Sum-rule bounds on the frontier π polarizability of 9H-purine

9H-Purine, C₅H₄N₄, has the SMILES c1ncc2nc[nH]c2n1, whose order numbers its heavy atoms. It is held planar, with these (y, z) in Å: C1 (0.58, −2.10), N2 (−0.76, −2.17), C3 (−1.45, −1.03), C4 (−0.78, 0.20), N5 (−1.19, 1.52), C6 (−0.07, 2.20), N7 (1.07, 1.42), C8 (0.64, 0.11), N9 (1.36, −1.01). Hydrogens lie on the outer bisectors, with C–H = 1.09 Å and N–H = 1.01 Å. Ĥ is the Coulomb Hamiltonian of 8 of its 10 valence π electrons (54 electrons in all are frozen) in 8 orbitals: π₂² π₃² π₄² π₅² of Hartree–Fock (RHF) in cc-pVDZ, and the 4 virtual π combinations closest to the STO-3G space. Its rounded integrals define a finite-basis problem, not the continuum one. Energies are in Eh, with totals counted from E(RHF) = −409.502 Eh. The Fock levels are π₂ −0.539 (24% on N2), π₃ −0.465 (26% on N5), π₄ −0.384, π₅ −0.329 (23% on C4), π₆ 0.171 (33% on C3), π₇ 0.222 (30% on C8), π₈ 0.290 (33% on C6) and π₉ 0.438 (23% on C4). Percentages are uncertified weights of orbitals on atoms and, below, of vectors in excitations i → a of the RHF determinant (only the largest are listed).

ψ is the lowest of 1764 ¹A′ states (in Cs). An excited state n, at ω above it, has strength s = |⟨n|Z|ψ⟩|², where Z sums the electrons' coordinates. Bound α_zz = 2Σs/ω, and likewise α_yy, in atomic units, from the sums m_k = Σsωᵏ, which are expectation values in ψ, and a sharp floor under ω. Bounds are rounded outwards. Widths are taken from the printed bounds; other table entries, intermediate steps and diagnostics use unrounded values.

Z takes ψ into 1763 excited ¹A′ states, as 42% π₅ → π₆, 27% π₄ → π₇ and 7.9% π₅ → π₇. The lowest (27% π₅ → π₆) has ω ≥ Δ = 0.250. Both ψ and Δ come from an untimed diagonalization, and are then verified. The sums are m₀ = 7.45010, m₁ = 3.01433, m₂ = 1.30439 and m₃ = 0.640498. Putting every ω at Δ gives Unsöld's α_zz ≤ 2m₀/Δ = 14.900/0.250 < 59.7. The mean is a₁ = m₁/m₀ = 0.40460, so by convexity α_zz ≥ 14.900/0.40460 ≈ 36.8. With the variance b₁² = m₂/m₀ − a₁² ≈ 0.01138, the worst case is a 2×2 matrix with elements a₁, b₁ and a* that has one level at Δ. That needs a* = 0.250 + 0.01138/(0.40460 − 0.250) ≈ 0.3236, so α_zz ≤ 14.900/(0.40460 − 0.01138/0.3236) ≈ 40.4. From m₃ the true element is a₂ ≈ 0.9251, and 14.900/(0.40460 − 0.01138/0.9251) ≈ 37.98 is a lower bound again. In general the sums through m_2k fix k Lanczos steps, and α_zz = 2m₀/(a₁ − b₁²/(a₂ − b₂²/…)). As the derivatives of 1/ω alternate in sign, this is too low when cut off after a_k (Gauss), and too high when closed by the a* that puts a pole at Δ (Radau):
k | a_k | b_k | a* | α_zz ≥ | ≤ | width/middle
1 | 0.4046 | 0.1067 | 0.3236 | 36.8 | 40.4 | 9.3%
2 | 0.9251 | 0.3478 | 0.4512 | 37.98 | 38.48 | 1.3%
3 | 0.9116 | 0.5346 | 0.8707 | 38.18 | 38.33 | 0.39%
4 | 1.434 | 0.6194 | 0.9306 | 38.251 | 38.295 | 0.11%
5 | 1.581 | 0.7474 | 1.108 | 38.271 | 38.286 | 0.039%
6 | 1.808 | 0.8469 | 1.275 | 38.2784 | 38.2834 | 0.013%

The 6 steps take 10 ms. At k = 2, Gauss puts the rounded strengths 7.172 at 0.384 and 0.278 at 0.946, and Radau 0.794 at 0.250, 6.528 at 0.409 and 0.128 at 1.122. The uncertified spectrum's main lines are 0.603 at 0.323 (36% π₅ → π₆), 0.861 at 0.362 (24% π₅ → π₇) and 4.11 at 0.395 (57% π₄ → π₇). Radau's pole at Δ gives 17% of its bound, and the real level 5.5% of α_zz. The upper side has 39% of the unrounded slack. The oscillator strengths sum to 2m₁ = 6.03, against 8 active electrons.

Y takes ψ into 1763 excited ¹A′ states, as 23% π₄ → π₆, 22% π₃ → π₈ and 22% π₅ → π₇. The lowest (27% π₅ → π₆) has ω ≥ Δ = 0.250. Here m₀ = 5.944, so α_yy ≤ 11.89/0.250 ≈ 47.6, and then:
k | a_k | b_k | a* | α_yy ≥ | ≤ | width/middle
1 | 0.4681 | 0.1100 | 0.3055 | 25.3 | 27.8 | 9.4%
2 | 0.7874 | 0.3188 | 0.4609 | 26.25 | 26.61 | 1.4%
3 | 0.9514 | 0.4210 | 0.6113 | 26.399 | 26.477 | 0.30%

By each table's last row, the difference α_zz − α_yy lies in [11.8014, 11.8844], and its sign is settled at k = 1. At a frequency ν < 0.250, 2/ω becomes 1/(ω − ν) + 1/(ω + ν). At k = 6, the ν² coefficient of α_zz lies in [273.7, 274.9], and α_zz(ν) in:
ν | k = 1 | k = 2 | k = 6
0.075 | [38.1, 42.8] | [39.47, 40.22] | [39.890, 39.904]
0.15 | [42.6, 53.5] | [44.7, 47.0] | [45.81, 45.93]
0.23 | [54.4, 152.7] | [59.0, 88.3] | [65.0, 71.9]